How many s, p, d, f and g electrons does Eu¹⁰⁺ have?

Eu¹⁰⁺ (iodine-like europium) has 53 electrons and a fixed nucleus, with H = Σᵢ(−½∇ᵢ² − 63/rᵢ) + W (continuum, nonrelativistic, atomic units), where W sums 1/rᵢⱼ over 1378 pairs. Let n count the electrons with orbital angular momentum l. Bound ⟨n⟩ in an exact ground state, of energy E.

Bounds are rounded outwards (lower ones down, upper ones up). The gap and percentages come from the printed numbers.

The Hartree–Fock determinant [Kr] 4d¹⁰ 4f⁵ 5s² ⁶H° gives E ≤ −10396. So for any number t, a lower bound L on H + tn gives, in the ground state, t⟨n⟩ ≥ L − E ≥ L + 10396. Smearing the 53 electrons to Gaussians of width s lowers their repulsion, and their difference from a screening charge (charges q shaped like exp(−r²/a²)) has a positive Coulomb energy. Dropping that square gives Onsager's inequality W ≥ Σᵢu(rᵢ) − D, with u(r) = maxₛ[Σq erf(r/√(a² + s²))/r − 1/(√(2π)s)] and D = ΣΣqq′/√(π(a² + a′²)). That leaves independent electrons, whose lowest levels we add up. At t = 0, (q, a) = (1.8, 0.024), (6.4, 0.071), (17.5, 0.19), (26.8, 0.57) gives D ≤ 3724.99 (the unrounded sum of self-energies near 53.9, 230, 643, 503 and cross terms near 173, 186, 95.4, 623, 337, 881). At a few radii, with one term for each Gaussian and the smeared electron's self-energy last, adding the terms as rounded:

r | best s | u(r) | screened charge 63 − ru
0.01 | 0.016 | 68 + 99 + 103 + 53 − 25 = 298 | 60.0
0.03 | 0.021 | 49 + 92 + 102 + 53 − 19 = 277 | 54.7
0.1 | 0.042 | 17.9 + 58.5 + 93.2 + 52.4 − 9.5 = 212.5 | 41.8
0.3 | 0.099 | 6.0 + 21.3 + 55.6 + 47.9 − 4.0 = 126.8 | 25.0
1 | 0.33 | 1.80 + 6.40 + 17.50 + 25.95 − 1.21 = 50.44 | 12.6
3 | 1.3 | 0.60 + 2.13 + 5.83 + 8.91 − 0.31 = 17.16 | 11.5

Lower bounds on the filled levels of −½∇² − 63/r + u are 1s² −1700.56, 2s² −278.64, 2p⁶ −266.51, 3s² −67.35, 3p⁶ −61.74, 3d¹⁰ −50.98, 4s² −18.84, 4p⁶ −16.58, 4d¹⁰ −12.47, 5s² −7.37, 4f⁵ −7.29, so E ≥ −6885.45 − 3724.99 ≥ −10611. That gap, 215 or 2.1% of the upper bound's size, gets divided by t, so t can't be small, while a large t distorts the atom.

The term tn shifts every level of one l by t, so t > 0 bounds the count from below and t < 0 from above. Each time the screening is refitted and the levels are refilled. An l that the determinant leaves empty is only lowered. The table has the best t tried from a round series, and, if that gives information, a smaller and a larger one.

l | t | L | count
s | 100 | −10066 | ≥ 3.3
s | 200 | −9666 | ≥ 3.6
s | 500 | −8909 | ≥ 2.9
s | −15 | −10808 | ≤ 27.5
s | −30 | −11128 | ≤ 24.4
s | −70 | −12337 | ≤ 27.8
p | 20 | −10315 | ≥ 4.0
p | 50 | −9955 | ≥ 8.8
p | 100 | −9603 | ≥ 7.9
p | −20 | −11152 | ≤ 37.8
p | −50 | −12248 | ≤ 37.1
p | −100 | −14296 | ≤ 39.0
d | 20 | −10358 | ≥ 1.9
d | 50 | −10065 | ≥ 6.6
d | 100 | −10004 | ≥ 3.9
d | −30 | −11506 | ≤ 37.0
d | −70 | −12908 | ≤ 35.9
d | −150 | −16288 | ≤ 39.3
f | 7000 | −10605 | ≥ −0.1 (no information)
f | −20 | −10921 | ≤ 26.3
f | −50 | −11671 | ≤ 25.5
f | −100 | −13353 | ≤ 29.6
g | −10 | −10642 | ≤ 24.6
g | −20 | −10766 | ≤ 18.5
g | −50 | −11483 | ≤ 21.8

With the s levels lowered by 30, (q, a) = (4.6, 0.038), (17.2, 0.15), (16, 0.43), (13.1, 3.4) gives D ≤ 2881.54 and, per electron, the lower bounds 1s² −1753.08, 2s² −330.22, 2p⁶ −288.10, 3s² −117.06, 3p⁶ −81.51, 3d¹⁰ −71.06, 4s² −64.43, 5s² −47.05, 6s² −39.52, 7s² −35.68, 8s² −33.59, 9s² −32.42, 4p⁶ −32.11, 10s² −31.74, 11s² −31.32, 12s² −31.04, 13s −30.84, so H + tn ≥ −8246.06 − 2881.54 ≥ −11128. Compared with t = 0, the filling has 2 more in 6s, 2 more in 7s, 2 more in 8s, 2 more in 9s, 2 more in 10s, 2 more in 11s, 2 more in 12s and 1 more in 13s, with 10 fewer in 4d and 5 fewer in 4f. Hence the s count is ≤ (−11128 + 10396)/(−30) ≤ 24.4.

With the d levels raised by 50, (q, a) = (2.8, 0.029), (8.8, 0.093), (19.7, 0.27), (21.3, 0.7) gives D ≤ 3498.32 and, per electron, the lower bounds 1s² −1709.39, 2s² −287.25, 2p⁶ −275.37, 3s² −72.25, 3p⁶ −66.88, 4s² −20.99, 4p⁶ −18.72, 4f¹⁴ −9.13, 5s² −7.94, 5p⁶ −7.10, 3d⁵ −6.86, so H + tn ≥ −6566.18 − 3498.32 ≥ −10065. Compared with t = 0, the filling has 9 more in 4f and 6 more in 5p, with 5 fewer in 3d and 10 fewer in 4d. Hence the d count is ≥ (−10065 + 10396)/50 ≥ 6.6.

With the f levels lowered by 50, (q, a) = (2.4, 0.027), (8.5, 0.089), (23.7, 0.26), (17.9, 0.98) gives D ≤ 3417.50 and, per electron, the lower bounds 1s² −1710.80, 2s² −287.26, 2p⁶ −275.53, 3s² −73.72, 3p⁶ −68.24, 4f¹⁴ −61.87, 3d¹⁰ −57.75, 5f¹¹ −54.85, so H + tn ≥ −8253.21 − 3417.50 ≥ −11671. Compared with t = 0, the filling has 9 more in 4f and 11 more in 5f, with 2 fewer in 4s, 6 fewer in 4p, 10 fewer in 4d and 2 fewer in 5s. Hence the f count is ≤ (−11671 + 10396)/(−50) ≤ 25.5.

Taking the best rows, and that each count lies between 0 and 53:

l | determinant | certified
s | 2 + 2 + 2 + 2 + 2 | 3.6 to 24.4
p | 6 + 6 + 6 | 8.8 to 37.1
d | 10 + 10 | 6.6 to 35.9
f | 5 | 0.0 to 25.5
g | 0 | 0.0 to 18.5

The lower bounds account for 19.0 of the 53 electrons, or 36%. The table shows a positive mean count for s, p and d, and leaves that open for f and g.